Local energies for the spin-1/2 XXZ model on a graph of seven sites and eleven bonds

The bonds ⟨ij⟩ are 1–2, 1–3, 2–4, 2–5, 2–6, 3–4, 3–6, 3–7, 5–6, 5–7, 6–7. H = Σ J [Δ SᵢᶻSⱼᶻ − SᵢˣSⱼˣ − SᵢʸSⱼʸ], in the sector whose total Sᶻ is N below its maximum. Enclose the lowest eigenvalue E₀ for
  (a) N = 2; J = 4; Δ = 1
  (b) N = 2; J = 4 on 5–7 and 8 elsewhere; Δ = 1/2

Bounds are rounded outwards (lower ones down, upper ones up). Percentages come from the rounded numbers as printed.

(a) No off-diagonal element is positive, so by Perron–Frobenius some ground state is nonnegative and has every symmetry. Up to the site permutations (1 4) and (2 3)(5 7), the amplitudes (with their weights) are ψ₁ on ↓↓↑↑↑↑↑ (4), ψ₂ on ↓↑↑↓↑↑↑ (1), ψ₃ on ↓↑↑↑↓↑↑ (4), ψ₄ on ↓↑↑↑↑↓↑ (2), ψ₅ on ↑↓↓↑↑↑↑ (1), ψ₆ on ↑↓↑↑↓↑↑ (2), ψ₇ on ↑↓↑↑↑↓↑ (2), ψ₈ on ↑↓↑↑↑↑↓ (2), ψ₉ on ↑↑↑↑↓↓↑ (2), ψ₁₀ on ↑↑↑↑↓↑↓ (1). The weight w counts the configurations that share an amplitude. H is symmetric for the squared norm Σ wψ², and ⟨H⟩ = Σ wψ(Hψ)/Σ wψ². On the amplitudes, H acts as
  (Hψ)₁ = 3ψ₁ − 2ψ₂ − 2ψ₃ − 2ψ₄ − 2ψ₅
  (Hψ)₂ = −8ψ₁ + 3ψ₂
  (Hψ)₃ = −2ψ₁ − ψ₃ − 2ψ₄ − 2ψ₆ − 2ψ₈
  (Hψ)₄ = −4ψ₁ − 4ψ₃ − ψ₄ − 4ψ₇
  (Hψ)₅ = −8ψ₁ − 5ψ₅ − 4ψ₇ − 4ψ₈
  (Hψ)₆ = −4ψ₃ + ψ₆ − 2ψ₇ − 2ψ₈ − 2ψ₉
  (Hψ)₇ = −4ψ₄ − 2ψ₅ − 2ψ₆ − ψ₇ − 2ψ₈ − 2ψ₉
  (Hψ)₈ = −4ψ₃ − 2ψ₅ − 2ψ₆ − 2ψ₇ − 3ψ₈ − 2ψ₉ − 2ψ₁₀
  (Hψ)₉ = −2ψ₆ − 2ψ₇ − 2ψ₈ − ψ₉ − 2ψ₁₀
  (Hψ)₁₀ = −4ψ₈ − 4ψ₉ + 3ψ₁₀
The row sums are −5, −5, −9, −13, −21, −9, −13, −17, −9, −5, so E₀ ≥ −21 (Gershgorin).

For any positive ψ, the lowest level is a weighted average of the entry-by-entry ratios Hψ/ψ, as the overlap of ψ with that nonnegative ground state shows. So the least ratio is a lower bound (Barta), while ⟨H⟩ is an upper bound. ψ = (1, 1, 1, 2, 3, 1, 2, 2, 1, 1) gives Hψ = (−11, −5, −13, −18, −39, −13, −24, −26, −13, −9), with ratios −11, −5, −13, −9, −13, −13, −12, −13, −13, −9. The least gives E₀ ≥ −13, and ⟨H⟩ = (−44 − 5 − 52 − 72 − 117 − 26 − 96 − 104 − 26 − 9)/(4 + 1 + 4 + 8 + 9 + 2 + 8 + 8 + 2 + 1) = −551/47 ≤ −11.7234.

ψ = (5, 3, 6, 8, 19, 7, 11, 14, 7, 6) gives Hψ = (−57, −31, −74, −96, −235, −81, −137, −166, −83, −66), with ratios of about −11.4, −10.33, −12.33, −12, −12.37, −11.57, −12.45, −11.86, −11.86, −11. The least gives E₀ ≥ −137/11 ≥ −12.4546, and ⟨H⟩ = (−1140 − 93 − 1776 − 1536 − 4465 − 1134 − 3014 − 4648 − 1162 − 396)/(100 + 9 + 144 + 128 + 361 + 98 + 242 + 392 + 98 + 36) = −4841/402 ≤ −12.0422.

Hence −12.4546 ≤ E₀ ≤ −12.0422, a gap of 5.9% of the trial energy's depth below the best unsymmetrized configuration (at −5). Numerically (uncertified) E₀ ≈ −12.0548, so the lower bound has 97% of the slack.

(b) Now
  (Hψ)₁ = (5/2)ψ₁ − 4ψ₂ − 4ψ₃ − 4ψ₄ − 4ψ₅
  (Hψ)₂ = −16ψ₁ + (5/2)ψ₂
  (Hψ)₃ = −4ψ₁ − (1/2)ψ₃ − 4ψ₄ − 4ψ₆ − 4ψ₈
  (Hψ)₄ = −8ψ₁ − 8ψ₃ − (3/2)ψ₄ − 8ψ₇
  (Hψ)₅ = −16ψ₁ − (11/2)ψ₅ − 8ψ₇ − 8ψ₈
  (Hψ)₆ = −8ψ₃ + (3/2)ψ₆ − 4ψ₇ − 2ψ₈ − 4ψ₉
  (Hψ)₇ = −8ψ₄ − 4ψ₅ − 4ψ₆ − (3/2)ψ₇ − 4ψ₈ − 4ψ₉
  (Hψ)₈ = −8ψ₃ − 4ψ₅ − 2ψ₆ − 4ψ₇ − (5/2)ψ₈ − 4ψ₉ − 4ψ₁₀
  (Hψ)₉ = −4ψ₆ − 4ψ₇ − 4ψ₈ − (1/2)ψ₉ − 4ψ₁₀
  (Hψ)₁₀ = −8ψ₈ − 8ψ₉ + (5/2)ψ₁₀
The row sums are −27/2, −27/2, −33/2, −51/2, −75/2, −33/2, −51/2, −57/2, −33/2, −27/2, so E₀ ≥ −75/2.

ψ = (2, 2, 2, 3, 6, 2, 4, 4, 2, 2) gives Hψ = (−47, −27, −45, −137/2, −129, −45, −86, −86, −49, −43), with ratios of about −23.5, −13.5, −22.5, −22.83, −21.5, −22.5, −21.5, −21.5, −24.5, −21.5. The least gives E₀ ≥ −49/2 = −24.5, and ⟨H⟩ = (−376 − 54 − 360 − 411 − 774 − 180 − 688 − 688 − 196 − 86)/(16 + 4 + 16 + 18 + 36 + 8 + 32 + 32 + 8 + 4) = −1271/58 ≤ −21.9137.

ψ = (6, 4, 6, 9, 16, 6, 11, 11, 7, 6) gives Hψ = (−125, −86, −131, −395/2, −360, −133, −497/2, −495/2, −279/2, −129), with ratios of about −20.83, −21.5, −21.83, −21.94, −22.5, −22.17, −22.59, −22.5, −19.93, −21.5. The least gives E₀ ≥ −497/22 ≥ −22.5910, and ⟨H⟩ = (−3000 − 344 − 3144 − 3555 − 5760 − 1596 − 5467 − 5445 − 1953 − 774)/(144 + 16 + 144 + 162 + 256 + 72 + 242 + 242 + 98 + 36) ≤ −21.9815.

Hence −22.5910 ≤ E₀ ≤ −21.9815, a gap of 3.7% of the trial energy's depth below the best unsymmetrized configuration (at −11/2). Numerically E₀ ≈ −22.0082, so the lower bound has 96% of the slack.